Conserved strings in an Ising–XXZ model on a graph of six sites and six bonds

Each site has a spin ½ with Pauli matrices X, Y, Z, and a string is a product of these. Find the lowest eigenvalue E₀, and the next, of
  (a) H = 2Z₁Z₂ + Z₂Z₃ + Z₂Z₄ + Z₃Z₅ + Z₄Z₅ + 2Z₅Z₆ + X₁X₂ + Y₁Y₂ + X₅X₆ + Y₅Y₆
  (b) H = −3Z₁Z₂ − Z₂Z₃ − Z₂Z₄ − 3Z₃Z₅ − 3Z₄Z₅ − Z₅Z₆ + 2X₅X₆ + 2Y₅Y₆ + 2X₁X₂ + 2Y₁Y₂
  (c) H = −Z₁Z₂ − Z₂Z₃ − Z₂Z₄ − Z₃Z₅ − Z₄Z₅ − Z₅Z₆ + X₁X₂ + Y₁Y₂ + X₅X₆ + Y₅Y₆
  (d) H = Z₁Z₂ + 3Z₂Z₃ + Z₂Z₄ + Z₃Z₅ + 3Z₄Z₅ + Z₅Z₆ + 4X₅X₆ + 4Y₅Y₆ + 4X₁X₂ + 4Y₁Y₂

Lower bounds are rounded down. Percentages come from the rounded numbers as printed.

(a) A sum Σ aP of mutually anticommuting strings squares to Σ a², so it is at least −√(Σ a²). Splitting the terms into such groups,
  X₁X₂ + Z₂Z₃ ≥ −√(1 + 1) = −√2
  Y₁Y₂ + Z₂Z₄ ≥ −√(1 + 1) = −√2
  Z₃Z₅ + X₅X₆ ≥ −√(1 + 1) = −√2
  Z₄Z₅ + Y₅Y₆ ≥ −√(1 + 1) = −√2
  2Z₁Z₂ + 2Z₅Z₆ ≥ −4 (term by term)
and E₀ ≥ −4 − 4√2 ≥ −9.6569.

The independent strings q₁ = Z₁Z₂, q₂ = Z₃Z₄ and q₃ = Z₅Z₆ commute with each other and with every term, so each can be set to ±1. Since Z₂Z₄ = q₂·Z₂Z₃, Z₄Z₅ = q₂·Z₃Z₅, Y₁Y₂ = −q₁·X₁X₂, Y₅Y₆ = −q₃·X₅X₆, Z₁Z₂ = q₁, Z₅Z₆ = q₃,
  H = 2q₁ + 2q₃ + (1 + q₂)Z₂Z₃ + (1 − q₁)X₁X₂ + (1 + q₂)Z₃Z₅ + (1 − q₃)X₅X₆.
Here Z₂Z₃ and X₁X₂ anticommute, and Z₃Z₅ and X₅X₆ anticommute, while the two groups commute. In a sector both groups and their product are traceless, so each gives a square root with either sign.

Each row is a sector. Its lowest level is the constant, if any, minus the length of each vector of coefficients.
q₁ q₂ q₃ | constant | coefficients of Z₂Z₃, X₁X₂ | coefficients of Z₃Z₅, X₅X₆ | lowest level
+ + + | 4 | (2, 0) | (2, 0) | 0
+ + − | 0 | (2, 0) | (2, 2) | −2 − 2√2 ≈ −4.828
+ − + | 4 | (0, 0) | (0, 0) | 4
+ − − | 0 | (0, 0) | (0, 2) | −2
− + + | 0 | (2, 2) | (2, 0) | −2 − 2√2 ≈ −4.828
− + − | −4 | (2, 2) | (2, 2) | −4 − 4√2 ≈ −9.657
− − + | 0 | (0, 2) | (0, 0) | −2
− − − | −4 | (0, 2) | (0, 2) | −8

Each choice of the q's and of the roots' signs holds two states. So E₀ = −4 − 4√2 ≈ −9.6569, with two states. The next level is −8, and the gap is −4 + 4√2 ≈ 1.6569. The first bound was already exact.

(b) Grouping the terms,
  2X₁X₂ − Z₂Z₃ ≥ −√(4 + 1) = −√5
  2Y₁Y₂ − Z₂Z₄ ≥ −√(4 + 1) = −√5
  −3Z₃Z₅ + 2X₅X₆ ≥ −√(9 + 4) = −√13
  −3Z₄Z₅ + 2Y₅Y₆ ≥ −√(9 + 4) = −√13
  −3Z₁Z₂ − Z₅Z₆ ≥ −4 (term by term)
and E₀ ≥ −4 − 2√5 − 2√13 ≥ −15.6833.

Since Z₂Z₄ = q₂·Z₂Z₃, Z₄Z₅ = q₂·Z₃Z₅, Y₅Y₆ = −q₃·X₅X₆, Y₁Y₂ = −q₁·X₁X₂, Z₁Z₂ = q₁, Z₅Z₆ = q₃,
  H = −3q₁ − q₃ + (−1 − q₂)Z₂Z₃ + (2 − 2q₁)X₁X₂ + (−3 − 3q₂)Z₃Z₅ + (2 − 2q₃)X₅X₆.

q₁ q₂ q₃ | constant | coefficients of Z₂Z₃, X₁X₂ | coefficients of Z₃Z₅, X₅X₆ | lowest level
+ + + | −4 | (−2, 0) | (−6, 0) | −12
+ + − | −2 | (−2, 0) | (−6, 4) | −4 − 2√13 ≈ −11.211
+ − + | −4 | (0, 0) | (0, 0) | −4
+ − − | −2 | (0, 0) | (0, 4) | −6
− + + | 2 | (−2, 4) | (−6, 0) | −4 − 2√5 ≈ −8.472
− + − | 4 | (−2, 4) | (−6, 4) | 4 − 2√5 − 2√13 ≈ −7.683
− − + | 2 | (0, 4) | (0, 0) | −2
− − − | 4 | (0, 4) | (0, 4) | −4

Each choice of the q's and of the roots' signs holds two states. So E₀ = −12, with two states. The next level is −4 − 2√13, and the gap is 8 − 2√13 ≈ 0.7889. The first bound was 31% too low.

(c) Grouping the terms,
  X₁X₂ − Z₂Z₃ ≥ −√(1 + 1) = −√2
  Y₁Y₂ − Z₂Z₄ ≥ −√(1 + 1) = −√2
  −Z₃Z₅ + X₅X₆ ≥ −√(1 + 1) = −√2
  −Z₄Z₅ + Y₅Y₆ ≥ −√(1 + 1) = −√2
  −Z₁Z₂ − Z₅Z₆ ≥ −2 (term by term)
and E₀ ≥ −2 − 4√2 ≥ −7.6569.

Since Z₂Z₄ = q₂·Z₂Z₃, Z₄Z₅ = q₂·Z₃Z₅, Y₁Y₂ = −q₁·X₁X₂, Y₅Y₆ = −q₃·X₅X₆, Z₁Z₂ = q₁, Z₅Z₆ = q₃,
  H = −q₁ − q₃ + (−1 − q₂)Z₂Z₃ + (1 − q₁)X₁X₂ + (−1 − q₂)Z₃Z₅ + (1 − q₃)X₅X₆.

q₁ q₂ q₃ | constant | coefficients of Z₂Z₃, X₁X₂ | coefficients of Z₃Z₅, X₅X₆ | lowest level
+ + + | −2 | (−2, 0) | (−2, 0) | −6
+ + − | 0 | (−2, 0) | (−2, 2) | −2 − 2√2 ≈ −4.828
+ − + | −2 | (0, 0) | (0, 0) | −2
+ − − | 0 | (0, 0) | (0, 2) | −2
− + + | 0 | (−2, 2) | (−2, 0) | −2 − 2√2 ≈ −4.828
− + − | 2 | (−2, 2) | (−2, 2) | 2 − 4√2 ≈ −3.657
− − + | 0 | (0, 2) | (0, 0) | −2
− − − | 2 | (0, 2) | (0, 2) | −2

Each choice of the q's and of the roots' signs holds two states. So E₀ = −6, with two states. The next level is −2 − 2√2, and the gap is 4 − 2√2 ≈ 1.1716. The first bound was 28% too low.

(d) Grouping the terms,
  4X₁X₂ + 3Z₂Z₃ ≥ −√(16 + 9) = −5
  4Y₁Y₂ + Z₂Z₄ ≥ −√(16 + 1) = −√17
  Z₃Z₅ + 4X₅X₆ ≥ −√(1 + 16) = −√17
  3Z₄Z₅ + 4Y₅Y₆ ≥ −√(9 + 16) = −5
  Z₁Z₂ + Z₅Z₆ ≥ −2 (term by term)
and E₀ ≥ −12 − 2√17 ≥ −20.2463.

Since Z₂Z₄ = q₂·Z₂Z₃, Z₄Z₅ = q₂·Z₃Z₅, Y₅Y₆ = −q₃·X₅X₆, Y₁Y₂ = −q₁·X₁X₂, Z₁Z₂ = q₁, Z₅Z₆ = q₃,
  H = q₁ + q₃ + (3 + q₂)Z₂Z₃ + (4 − 4q₁)X₁X₂ + (1 + 3q₂)Z₃Z₅ + (4 − 4q₃)X₅X₆.

q₁ q₂ q₃ | constant | coefficients of Z₂Z₃, X₁X₂ | coefficients of Z₃Z₅, X₅X₆ | lowest level
+ + + | 2 | (4, 0) | (4, 0) | −6
+ + − | 0 | (4, 0) | (4, 8) | −4 − 4√5 ≈ −12.944
+ − + | 2 | (2, 0) | (−2, 0) | −2
+ − − | 0 | (2, 0) | (−2, 8) | −2 − 2√17 ≈ −10.246
− + + | 0 | (4, 8) | (4, 0) | −4 − 4√5 ≈ −12.944
− + − | −2 | (4, 8) | (4, 8) | −2 − 8√5 ≈ −19.889
− − + | 0 | (2, 8) | (−2, 0) | −2 − 2√17 ≈ −10.246
− − − | −2 | (2, 8) | (−2, 8) | −2 − 4√17 ≈ −18.492

Each choice of the q's and of the roots' signs holds two states. So E₀ = −2 − 8√5 ≈ −19.8885, with two states. The next level is −2 − 4√17, and the gap is 8√5 − 4√17 ≈ 1.3961. The first bound was 1.8% too low.